Combining N-representability conditions on a budget: 8 electrons in 7 orbitals of cyclopropanone with its C3–C4 bond stretched to 1.90 Å

Cyclopropanone (C₃H₄O, SMILES O=C1CC1, with its heavy atoms numbered from the left), with its C3–C4 bond stretched from 1.54 to 1.90 Å. Bond lengths in Å: O–C2 1.19; C2–C4 1.48. We keep 8 electrons in 7 atom-centred combinations of RHF/cc-pVDZ orbitals, and freeze the other 22. They are 1 = sp(C2→C4), 2 = sp(C4→C2), 3 = p(O), 4 = p(C2), 5 = pz(O), 6 = p(C3→C4), 7 = p(C4→C3).

H = Σ h_pq E_pq + ½ Σ (pq|rs)(E_pq E_rs − δ_qr E_ps), where E_pq = a_p†a_q + b_p†b_q, and a and b annihilate up and down electrons. Our bounds are for this finite model, defined by these rounded integrals, with h_pq = h_qp, (pq|rs) = (qp|rs) = (rs|pq) and all others zero. Repulsion integrals under 3 were replaced by their mean field. All energies are in millihartree.
h11 = −3320, h22 = −2878, h33 = −3410, h44 = −3070, h55 = −3422, h66 = −2282, h77 = −2574, h12 = −474, h13 = 2, h14 = −2, h15 = −108, h16 = −87, h17 = −82, h23 = −2, h24 = 7, h25 = 24, h26 = −76, h27 = −134, h34 = −133, h35 = −1, h36 = −3, h37 = −3, h45 = 1, h46 = 10, h47 = 10, h56 = 4, h57 = 2, h67 = −174
(11|11) = 841, (11|22) = 506, (11|33) = 359, (11|44) = 633, (11|55) = 369, (11|66) = 329, (11|77) = 386, (22|22) = 782, (22|33) = 240, (22|44) = 378, (22|55) = 244, (22|66) = 305, (22|77) = 595, (33|33) = 813, (33|44) = 386, (33|55) = 717, (33|66) = 204, (33|77) = 204, (44|44) = 647, (44|55) = 380, (44|66) = 316, (44|77) = 313, (55|55) = 779, (55|66) = 210, (55|77) = 207, (66|66) = 643, (66|77) = 343, (77|77) = 640
(12|12) = 16, (14|14) = 65, (15|15) = 6, (16|16) = 4, (17|17) = 4, (27|27) = 59, (34|34) = 7, (35|35) = 40, (67|67) = 10
(11|12) = 22, (11|15) = −24, (11|16) = −6, (11|25) = −4, (11|26) = 3, (11|27) = 31, (11|34) = −16, (11|57) = −3, (11|67) = 4, (22|12) = 23, (22|15) = −16, (22|17) = 6, (22|25) = 5, (22|26) = 7, (22|27) = 34, (22|34) = −10, (22|67) = −13, (33|12) = −5, (33|16) = −4, (33|17) = −6, (33|25) = 8, (33|34) = −14, (33|57) = 5, (44|15) = −7, (44|25) = −4, (44|27) = 21, (44|34) = −8, (55|12) = −5, (55|16) = −4, (55|17) = −7, (55|25) = 8, (55|34) = −11, (55|56) = −3, (55|57) = 6, (66|12) = 3, (66|15) = −7, (66|16) = 5, (66|17) = 12, (66|26) = 5, (66|27) = 38, (66|34) = −9, (66|56) = 7, (66|67) = −6, (77|15) = −12, (77|16) = 3, (77|17) = 7, (77|25) = 5, (77|26) = 10, (77|27) = 49, (77|34) = −8, (77|56) = 3, (77|67) = −4
(12|15) = −3, (12|27) = 4, (13|14) = −6, (14|35) = 4, (14|45) = −4, (15|27) = −4, (15|34) = 4, (16|17) = 3, (16|27) = 4, (17|27) = 4, (27|67) = 6

What is the best lower bound on the energy E of the lowest singlet that we can find, if the conditions that we add to P, Q and G may cost 2500 in all? The variational 2-RDM (two-electron reduced density matrix) lower bound, or bootstrap, is a semidefinite program. Its unknowns are the one- and two-body moments (expectation values), and it minimizes ⟨H⟩ under conditions that the true state meets. The moments that it finds, the minimizer, need not be those of any state. They can be taken real, and averaged over spin rotations. We start with the sum rules ⟨N⟩ = 8, ⟨E_pq N⟩ = 8⟨E_pq⟩ and ⟨S²⟩ = 0, and with ⟨O†O⟩ ≥ 0 for every O that removes two electrons (the P condition), adds two (Q) or moves one (G).

For orbital 1, say, α1 = a1†a1, β1 = b1†b1, α1′ = 1 − α1, n1 = E11, m1 = 2 − n1, q1 = n1 − 1, S1 is its spin, and s1 projects on single occupation. A configuration lists the number of electrons in each orbital. The upper bound comes from a trial state, here the lowest singlet eigenvector, at −15363.579. Its main configurations, with their weights rounded down, are 1111211 21.4%, 1120211 11.8%, 0211211 8.8%, 2011211 6.7%, 1111202 5.1%, 1111220 5.0%. Numbers are computed in floating point unless they are called proved. Proved bounds are rounded outwards. Unproved energies and gains can be off by 1 in their last digit, as we round them so that they add up. Working uses the printed numbers, an expectation value given without working uses the unrounded moments, and a 0 may be a small number rounded.

P, Q and G give −15369.108, which leaves a gap of 5.529. We show a few of the moments, rounded, in units of 10⁻⁵. We mostly pick ones that differ a lot from the trial state's, or that a test below depends on.
moment | meaning | trial state | minimizer
q4 | excess electrons in p(C2) | −28636 | −28441
s4 | p(C2) singly occupied | 59419 | 59662
S1·S2 | spin correlation of sp(C2→C4) and sp(C4→C2) | −39117 | −39983
S2·S5 | spin correlation of sp(C4→C2) and pz(O) | −2676 | −2772
S3·S6 | spin correlation of p(O) and p(C3→C4) | −132 | 1243
S4·S6 | spin correlation of p(C2) and p(C3→C4) | 73 | −1490
E15 | an electron from pz(O) to sp(C2→C4) | 25955 | 26327
Against the trial state, the minimizer changes the terms of H that move no electrons by −9.36. Among the others, it saves most on moving an electron from pz(O) to sp(C2→C4) (−1.15), then a pair from sp(C2→C4) to p(C2) (−0.57), then an electron from pz(O) to sp(C4→C2) (−0.52).

Erdahl's T1 condition is ⟨O†O + OO†⟩ ≥ 0 for any sum O of products of three annihilators. The three-body terms cancel. T2 is like T1, but for products of a creator followed by two annihilators. The negative eigenvalues of the whole T1 matrix, over spin orbitals, add up to −13738 in those units, with most weight on products of the orbitals 124 (10%), 123 (9%), 467 (4%) and 126 (4%). Those of T2 add up to −70085, led by 4†12 (3%), 3†12 (3%), 1†12 (2%) and 2†12 (2%).

To find the numbered tests, we scan thousands of simple inequalities at the minimizer, and pick a few that it breaks, favouring short ones with a large estimated gain.

(1) This tests the amplitude for moving an electron from sp(C2→C4) to p(C4→C3) with the T1 operators u = a1a2a5 and v = a2a5a7, writing (u,v) for ⟨u†v + vu†⟩.
(u,u) = ⟨α1α2α5 + α1′α2′α5′⟩ = ⟨¼ + ¼ q1 + ¼ q2 + ¼ q1q2 − ¼ q1m5 − ¼ q2m5 + ⅓ S1·S2 + ⅓ S1·S5 + ⅓ S2·S5⟩ = 25000 + ¼(−258) + ¼(7895) + ¼(−37551) − ¼(3833) − ¼(3321) + ⅓(−39983) + ⅓(−2567) + ⅓(−2772) ≈ 626
(v,v) = ⟨α2α5α7 + α2′α5′α7′⟩ = ⟨¼ + ¼ q2 + ¼ q7 − ¼ q2m5 + ¼ q2q7 − ¼ m5q7 + ⅓ S2·S5 + ⅓ S2·S7 + ⅓ S5·S7⟩ = 25000 + ¼(7895) + ¼(−1261) − ¼(3321) + ¼(−5041) − ¼(−573) + ⅓(−2772) + ⅓(1367) + ⅓(−244) ≈ 24162
(u,v) = ⟨a7†a1α2 − a7†a1α5′⟩ = ⟨⅙ E71 + ⅙ E71q2 − ⅙ E71m5 − ⅙ E21E72 − ⅙ E75E51⟩ = ⅙(3602) + ⅙(5869) − ⅙(72) − ⅙(−14933) − ⅙(−20) ≈ 4059
For O = 6u − v, (O,O) = 36(626) + 24162 − 12(4059) = −2010, which is impossible. The trial state gives 2067.

(2) X = q3 + q4, the electrons in p(O) and p(C2) less 2, takes integer values, so X² ≥ X.
⟨X⟩ = ⟨q3 + q4⟩ = 29018 + (−28441) = 577
⟨X²⟩ = ⟨2 − s3 − s4 + 2 q3q4⟩ = 200000 − 59454 − 59662 + 2(−40255) = 374
⟨½X(X − 1)⟩ = ½(374) − ½(577) = −101.5, which is impossible. The trial state gives 27.6.

(3) This tests the amplitude for moving an electron from sp(C4→C2) to p(C4→C3) with the T1 operators u = a1a2a5 and v = a1a5a7.
(u,u) = ⟨α1α2α5 + α1′α2′α5′⟩ = ⟨¼ + ¼ q1 + ¼ q2 + ¼ q1q2 − ¼ q1m5 − ¼ q2m5 + ⅓ S1·S2 + ⅓ S1·S5 + ⅓ S2·S5⟩ = 25000 + ¼(−258) + ¼(7895) + ¼(−37551) − ¼(3833) − ¼(3321) + ⅓(−39983) + ⅓(−2567) + ⅓(−2772) ≈ 626
(v,v) = ⟨α1α5α7 + α1′α5′α7′⟩ = ⟨¼ + ¼ q1 + ¼ q7 − ¼ q1m5 + ¼ q1q7 − ¼ m5q7 + ⅓ S1·S5 + ⅓ S1·S7 + ⅓ S5·S7⟩ = 25000 + ¼(−258) + ¼(−1261) − ¼(3833) + ¼(3192) − ¼(−573) + ⅓(−2567) + ⅓(−1918) + ⅓(−244) ≈ 23027
(u,v) = ⟨−a7†a2α1 + a7†a2α5′⟩ = ⟨−⅙ E72 − ⅙ E72q1 + ⅙ E72m5 + ⅙ E12E71 + ⅙ E75E52⟩ = −⅙(−13592) − ⅙(−1612) + ⅙(−971) + ⅙(9906) + ⅙(−600) ≈ 3923
For O = 6u − v, (O,O) = 36(626) + 23027 − 12(3923) = −1513, which is impossible. The trial state gives 2196.

Braces limit O to some orbitals. Three sets in braces give the orbitals for each of O's three factors. Doublet or quartet limits O to that spin.
A condition's cost is its number of Lagrange multipliers: one for an equation or inequality, and r(r + 1)/2 for each spin block with r rows, which makes 3724 for P, Q and G. Its least eigenvalue is that of its matrix at the current minimizer, in the moments' units, with a row for each distinct product of operators. Its gain is the rise in the bound when we add it and solve again.
These are the candidates, each tried on its own. Some come from the tests. The others are of types drawn at random, with any orbitals picked from many choices for a large estimated gain, at this minimizer or at the one with another candidate added.
condition | cost | least eigenvalue | gain
(a) T1 on {2}{5}{1,7} | 13 | −55 | 0.084
(b) T1 on {1,2,5,7} | 220 | −130 | 0.255
(c) quartet T2 on {1,3,4,6} | 300 | −50 | 0.009
(d) T1 on {1,2,5,6,7} | 875 | −291 | 1.506
(e) T1 on {1,2,3,4,6} | 875 | −371 | 0.620
(f) T1 on {2,4}{1,2,4,6}{1,4,5,7} | 885 | −309 | 0.893
(g) quartet T2 on {1,2,3,4,6} | 1275 | −304 | 0.768
(h) quartet T2 on {1,2,5,6,7} | 1275 | −224 | 1.301

Do the gains add? We try some pairs.
conditions | cost | sum of their gains | gain together
(a) and (b) | 233 | 0.339 | 0.255
(a) and (e) | 888 | 0.704 | 0.704
(a) and (h) | 1288 | 1.385 | 1.366
(b) and (h) | 1495 | 1.556 | 1.454
(c) and (d) | 1175 | 1.515 | 1.626
(c) and (g) | 1575 | 0.777 | 0.768
(c) and (h) | 1575 | 1.310 | 1.311
(d) and (e) | 1750 | 2.126 | 2.234
(d) and (h) | 2150 | 2.807 | 2.073
(e) and (f) | 1760 | 1.513 | 1.075
(e) and (g) | 2150 | 1.388 | 0.963
(g) and (h) | 2550 | 2.069 | 1.894
Of these pairs, (d) and (h) overlap most, by 0.734. (c) and (d) help each other most, by 0.111.

These are all the combinations that fit the budget and leave no room for another candidate.
conditions | cost | sum of their gains | gain together
(a), (b), (c), (d) and (e) | 2283 | 2.474 | 2.261
(a), (b), (c), (d) and (f) | 2293 | 2.747 | 2.103
(a), (b), (c), (e) and (f) | 2293 | 1.861 | 1.313
(a), (b), (c) and (g) | 1808 | 1.116 | 1.214
(a), (b), (c) and (h) | 1808 | 1.649 | 1.470
(a), (b), (d) and (g) | 2383 | 2.613 | 2.200
(a), (b), (d) and (h) | 2383 | 3.146 | 2.073
(a), (b), (e) and (g) | 2383 | 1.727 | 1.376
(a), (b), (e) and (h) | 2383 | 2.260 | 1.909
(a), (b), (f) and (g) | 2393 | 2.000 | 1.535
(a), (b), (f) and (h) | 2393 | 2.533 | 1.845
(a), (c), (d) and (g) | 2463 | 2.367 | 2.200
(a), (c), (d) and (h) | 2463 | 2.900 | 2.122
(a), (c), (e) and (g) | 2463 | 1.481 | 1.079
(a), (c), (e) and (h) | 2463 | 2.014 | 1.814
(a), (c), (f) and (g) | 2473 | 1.754 | 1.348
(a), (c), (f) and (h) | 2473 | 2.287 | 1.823
We keep (a), (b), (c), (d) and (e). Adding up the separate gains would have chosen (a), (b), (d) and (h), and lost 0.188.

The gap is now 3.268. What is still wrong with the minimizer? The unit is now 10⁻⁴.
moment | meaning | trial state | minimizer
S3·S6 | spin correlation of p(O) and p(C3→C4) | −13 | 95
S3·S7 | spin correlation of p(O) and p(C4→C3) | 10 | −103
S4·S6 | spin correlation of p(C2) and p(C3→C4) | 7 | −116
E15 | an electron from pz(O) to sp(C2→C4) | 2596 | 2630
E41² | a pair from sp(C2→C4) to p(C2) | −79 | −192
Against the trial state, the minimizer changes the terms of H that move no electrons by −4.33. Among the others, it saves most on moving an electron from pz(O) to sp(C2→C4) (−1.07), then a pair from sp(C2→C4) to p(C2) (−0.73), then an electron from pz(O) to sp(C4→C2) (−0.45).

The negative eigenvalues of T1 add up to −732, led by 123 (12%), 124 (10%), 467 (7%) and 367 (4%). Those of T2 add up to −3781, led by 4†12 (3%), 3†12 (3%), 4†34 (2%) and 1†12 (2%).

T2′ extends T2 by letting each of its two squares add its own single annihilators, on any of the same orbitals, to O.
Leaving out each addition in turn would lose 0.000, 0.000, 0.027, 1.343 and 0.635. So T1 on {1,2,5,7}, for one, could now be dropped. For comparison, P, Q and G would leave 1.471 with all of T1 at a cost of 6958, or 0.082 with all of T2′ at a cost of 74781.

For the conditions that we kept, the Lagrange multipliers write H as a constant plus terms with nonnegative expectation values (a sum-of-squares certificate, too long to print). Rounding them and the trial state, checking in exact arithmetic and rounding the result outwards proves −15366.848 ≤ E ≤ −15363.579.
Evaluating the certificate in the trial state shows where the remaining gap is, rounded so as to add up: 0.100 in P, 0.515 in Q, 1.046 in G, 0.058 in quartet T2 on {1,3,4,6}, 1.239 in T1 on {1,2,5,6,7} and 0.310 in T1 on {1,2,3,4,6}. The other conditions have under 0.001 each.